Two-dimensional BC¹⁰⁺ at a bond length of 0.8, odd in x: from a local energy fitted at a few configurations to a proof

An electron moves in the xz plane around two fixed nuclei on the z axis: A, of charge 6, at z = −0.4, and B, of charge 5, at z = 0.4. Its distances are a from A and b from B. E is the lowest level that is odd in x. In atomic units, without the constant Coulomb energy between A and B,
  H = −∇²/2 + V, with V = −6/a − 5/b.
A large variational calculation gives E ≈ −14.60888 (computed), and the continuum for this symmetry starts at 0. The task is to prove a lower bound without a basis set.

The configurations are |a − b| ≤ 0.8 ≤ a + b. Let c = (a² + b² − 0.64)/(2ab), the cosine of the angle between the directions to A and B. The lowest state is unique and has no nodes beyond those that its symmetry forces, so it is χ times a function of a and b, where χ = x. As ∇²χ = 0, ∇²(χf) = χΔf, where Δf = ∇²f + 2∇χ·∇f/χ. Then
  |∇a|² = 1, |∇b|² = 1, ∇a·∇b = c, Δa = 3/a, Δb = 3/b.

The local energy of φ = χ exp(−S) is
  W = Hφ/φ = V + ΔS/2 − |∇S|²/2.
For any state ψ of this form, integration by parts gives ⟨ψ|H − W|ψ⟩ = ∫|∇ψ − ψ∇φ/φ|²/2 ≥ 0, so E ≥ inf W (Barta's inequality). Here S must be finite inside the region. It may have cusps, but no kink across a line, which would add a delta function to W. It is easy to choose the coefficients that maximize the lowest W on a sample of configurations, but that proves nothing, since the optimum tends to push W down wherever it is not sampled. So minimize W numerically to find a counterexample, a simple configuration where W is lower, add it to the sample, and optimize again. The coefficients are rounded one at a time, optimizing the rest again. Rounding can lower W a little. The final bound is a round number just below inf W, and its gap to E comes from the printed numbers. Where W can diverge, the constraint is that its leading coefficient is not negative. Limits are for ε → 0⁺.

Take S = αa + βb + γ(a − b)² + δ(a − b)³ + η/(a + b), for which
  ∂S/∂a = α + 2γ(a − b) + 3δ(a − b)² − η/(a + b)²,
  ∂S/∂b = β − 2γ(a − b) − 3δ(a − b)² − η/(a + b)²,
  ΔS = 3α/a + 6γ(a − b)/a + 9δ(a − b)²/a + 3β/b − 6γ(a − b)/b − 9δ(a − b)²/b + 4γ + 12δ(a − b) − 4γc − 12δc(a − b) − 3η/(a(a + b)²) − 3η/(b(a + b)²) + 4η/(a + b)³ + 4ηc/(a + b)³.
The last three terms of S were picked by scanning about 30 simple ones, with constants sized from the variational wave function. That scan already optimized S over all configurations, and proved E ≥ −14.84 with
  S = 3a + 1.985b − (a − b)² − 0.2(a − b)³ + 0.09/(a + b).
Here the coefficients are found again from a sample, and the known optimum's gap to E sets how finely to round, and when to stop.

Begin with a sample of typical configurations, drawn at random from the variational wave function and moved to the nearest points of a coarse grid:
  a = 0.7, b = 0.5 (on the side of B): W ≈ −18.57 + 2.143α + 3β + 1.371γ + 0.9257δ − 2.249η − (0.7071α + 0.101β + 0.2424γ + 0.07273δ − 0.5612η)² − (0.6999β − 0.2799γ − 0.08398δ − 0.486η)²
  a = 0.12, b = 0.88 (on the side of A): W ≈ −55.68 + 12.5α + 1.705β − 15.82γ + 17.36δ − 10.8η − (0.7071α + 0.4982β − 0.3176γ + 0.362δ − 1.205η)² − (0.5018β + 0.7627γ − 0.8695δ − 0.5018η)²
  a = 0.8, b = 0.4 (on the side of B): W ≈ −20 + 1.88α + 3.75β + 0.9δ − 2.46η − (0.707α + 0.177β + 0.424γ + 0.255δ − 0.614η)² − (0.685β − 0.548γ − 0.329δ − 0.475η)²
  a = 0.54, b = 0.34 (on the side of B): W ≈ −25.8 + 2.78α + 4.41β + 2.61γ + 1.76δ − 8.21η − (0.707α − 0.448β + 0.462γ + 0.139δ − 0.334η)² − (0.547β − 0.219γ − 0.0656δ − 0.706η)²
  a = 0.9, b = 1.1 (on the side of A): W ≈ −11.2 + 1.67α + 1.36β + 0.485γ − 0.327δ − 0.333η − (0.707α + 0.493β − 0.0857γ + 0.0257δ − 0.3η)² − (0.507β + 0.203γ − 0.0608δ − 0.127η)²
  a = 0.7, b = 0.9 (on the side of A): W ≈ −14.13 + 2.143α + 1.667β + 0.7619γ − 0.5143δ − 0.744η − (0.7071α + 0.3704β − 0.1347γ + 0.04041δ − 0.4209η)² − (0.6023β + 0.2409γ − 0.07228δ − 0.2353η)²

Round 1. The best coefficients for the sample are about η = 1.8, δ = 3.54, γ = 1.47, β = 3.058 and α = 1.894, and the lowest W in it is then −12.07. That is above the computed E, so W must be lower somewhere else.
A counterexample is a = 0.8 + ε, b = ε (at B), where
  εW → 3β/2 − 12γ/5 − 72δ/25 − 75η/32 − 5.
With these coefficients that is −18, so W → −∞. Add it to the sample.

Round 2. The best coefficients for the sample are about η = −0.071, δ = 0.34, γ = −1.006, β = 2.266 and α = 1.954, and the lowest W in it is then −14.06. That is above the computed E, so W must be lower somewhere else.
A counterexample is a = 0.1, b = 0.7 (between A and B, on the side of A), where
  W ≈ −67.143 + 15α + 2.1429β − 11.429γ + 6.6857δ − 26.786η − (0.70711α − 0.70711β − 1.6971γ + 1.5274δ)².
With these coefficients that is −21.33. Add it to the sample.

Round 3. The best coefficients for the sample are about η = −0.43, δ = 0.4, γ = −0.862, β = 2.051 and α = 1.894, and the lowest W in it is then −14.22. That is above the computed E, so W must be lower somewhere else.
A counterexample is a = 0.803, b = 0.003 (on the axis, on the side of B), where
  W ≈ −1674.14 + 1.868α + 500β − 797.011γ − 956.413δ − 764.898η − (0.707107α + 0.707107β − 2.17693η)².
With these coefficients that is −25.6. Add it to the sample.

Round 4. The best coefficients for the sample are about η = −0.42, δ = 0.39, γ = −0.87, β = 2.06 and α = 1.904, and the lowest W in it is then −14.23. That is above the computed E, so W must be lower somewhere else.
A counterexample is a = 0.83, b = 0.03 (on the axis, on the side of B), where
  W ≈ −173.9 + 1.807α + 50β − 77.11γ − 92.53δ − 63.76η − (0.7071α + 0.7071β − 1.912η)².
With these coefficients that is −22.68. Add it to the sample.

Round 5. The best coefficients for the sample are about η = −0.33, δ = 0.28, γ = −0.903, β = 2.077 and α = 2.086, and the lowest W in it is then −14.30. That is above the computed E, so W must be lower somewhere else.
A counterexample is a = 0.9, b = 0.1 (on the axis, on the side of B), where
  W = −α²/2 − αβ + 2αη − β²/2 + 2βη − 2η² + 5α/3 + 15β − 64γ/3 − 128δ/5 − 38η/3 − 170/3.
With these coefficients that is −17.39. Add it to the sample.

Round 6. The best coefficients for the sample are about η = −0.24, δ = 0.17, γ = −0.942, β = 2.095 and α = 2.255, and the lowest W in it is then −14.39. That is above the computed E, so W must be lower somewhere else.
A counterexample is a = 0.2, b = 0.8 (on the side of A), where
  W ≈ −36.25 + 7.5α + 1.875β − 5γ + 2.925δ − 7.125η − (0.7071α + 0.08839β − 0.7425γ + 0.6682δ − 0.7955η)² − (0.7016β + 0.8419γ − 0.7577δ − 0.7016η)².
With these coefficients that is −16.75. Add it to the sample.

Round 7. The best coefficients for the sample are about η = 0.085, δ = −0.027, γ = −0.94, β = 1.911 and α = 3.04, and the lowest W in it is then −14.70.
A counterexample is a = 0.79, b = 0.01 (between A and B, on the side of B), where
  W ≈ −507.595 + 1.89873α + 150β − 227.038γ − 260.954δ − 237.342η − (0.707107α − 0.707107β + 2.20617γ + 2.58122δ)².
With these coefficients that is −16.69. Add it to the sample.

Round 8. The best coefficients for the sample are about η = 0.085, δ = −0.031, γ = −0.95, β = 1.91 and α = 3.037, and the lowest W in it is then −14.70.
A counterexample is a = 0.75, b = 0.05 (between A and B, on the side of B), where
  W ≈ −108 + 2α + 30β − 35.2γ − 32.8δ − 50η − (0.707α − 0.707β + 1.98γ + 2.08δ)².
With these coefficients that is −15.74. Add it to the sample.

Round 9. The best coefficients for the sample are about η = 0.084, δ = −0.043, γ = −0.97, β = 1.92 and α = 3.023, and the lowest W in it is then −14.71.
A counterexample is a = 0.2, b = 0.6 (between A and B, on the side of A), where
  W ≈ −38.333 + 7.5α + 2.5β − 2.4δ − 15.625η − (0.70711α − 0.70711β − 1.1314γ + 0.67882δ)².
With these coefficients that is −15.49. Add it to the sample.

Round 10. The best coefficients for the sample are about η = 0.099, δ = −0.094, γ = −0.89, β = 1.974 and α = 3.057, and the lowest W in it is then −14.71.
A counterexample is a = 0.7, b = 0.1 (between A and B, on the side of B), where
  W ≈ −58.57 + 2.143α + 15β − 11.43γ − 6.686δ − 26.79η − (0.7071α − 0.7071β + 1.697γ + 1.527δ)².
With these coefficients that is −15.05. Add it to the sample.

Round 11. The best coefficients for the sample are about η = 0.098, δ = −0.11, γ = −0.91, β = 1.99 and α = 3.041, and the lowest W in it is then −14.72.
A counterexample is a = 0.5, b = 1 (on the side of A), where
  W ≈ −17 + 3α + 1.5β − 0.72γ − 0.045δ − 1.046η − (0.7071α + 0.4313β − 0.2758γ + 0.2068δ − 0.506η)² − (0.5603β + 0.5603γ − 0.4202δ − 0.249η)².
With these coefficients that is −14.89. Add it to the sample.

Round 12. The best coefficients for the sample are about η = 0.082, δ = −0.14, γ = −0.93, β = 1.94 and α = 3.015, and the lowest W in it is then −14.78.
A counterexample is a = 0.15, b = 0.65 (between A and B, on the side of A), where
  W ≈ −47.692 + 10α + 2.3077β − 3.6923γ − 0.23077δ − 19.231η − (0.70711α − 0.70711β − 1.4142γ + 1.0607δ)².
With these coefficients that is −14.89. Add it to the sample.

Round 13. The best coefficients for the sample are about η = 0.084, δ = −0.15, γ = −0.92, β = 1.95 and α = 3.02, and the lowest W in it is then −14.78.
A counterexample is a = 0.9, b = 0.4 (on the side of B), where
  W ≈ −19.17 + 1.667α + 3.75β − γ + 0.0625δ − 1.878η − (0.7071α + 0.3241β + 0.383γ + 0.2873δ − 0.6102η)² − (0.6285β − 0.6285γ − 0.4713δ − 0.3719η)².
With these coefficients that is −14.85. Add it to the sample.

Round 14. The best coefficients for the sample are about η = 0.084, δ = −0.19, γ = −0.98, β = 1.995 and α = 2.98, and the lowest W in it is then −14.80.
A counterexample is a = 0.3, b = 0.9 (on the side of A), where
  W ≈ −25.556 + 5α + 1.6667β − 2.963γ + 1.7333δ − 2.915η − (0.70711α + 0.34046β − 0.43998γ + 0.39598δ − 0.72748η)² − (0.61975β + 0.7437γ − 0.66933δ − 0.43038η)².
With these coefficients that is −14.85. Add it to the sample.

Round 15. The best coefficients for the sample are about η = 0.1, δ = −0.2, γ = −0.98, β = 2 and α = 3.011, and the lowest W in it is then −14.81.
No configuration is much lower now. With S = 3.011a + 2b − 0.98(a − b)² − 0.2(a − b)³ + 0.1/(a + b), the inequality W ≥ −14.83, with its denominators cleared, was verified rigorously for all configurations by Bernstein subdivision. That proves E ≥ −14.83, which leaves a gap of 0.22 to the computed E. This bound is better than the −14.84 that the scan had already proved. Without rounding, the lowest W in the sample could reach −14.80 (computed). So no coefficients can give more than about that, and the rest of the gap needs more terms.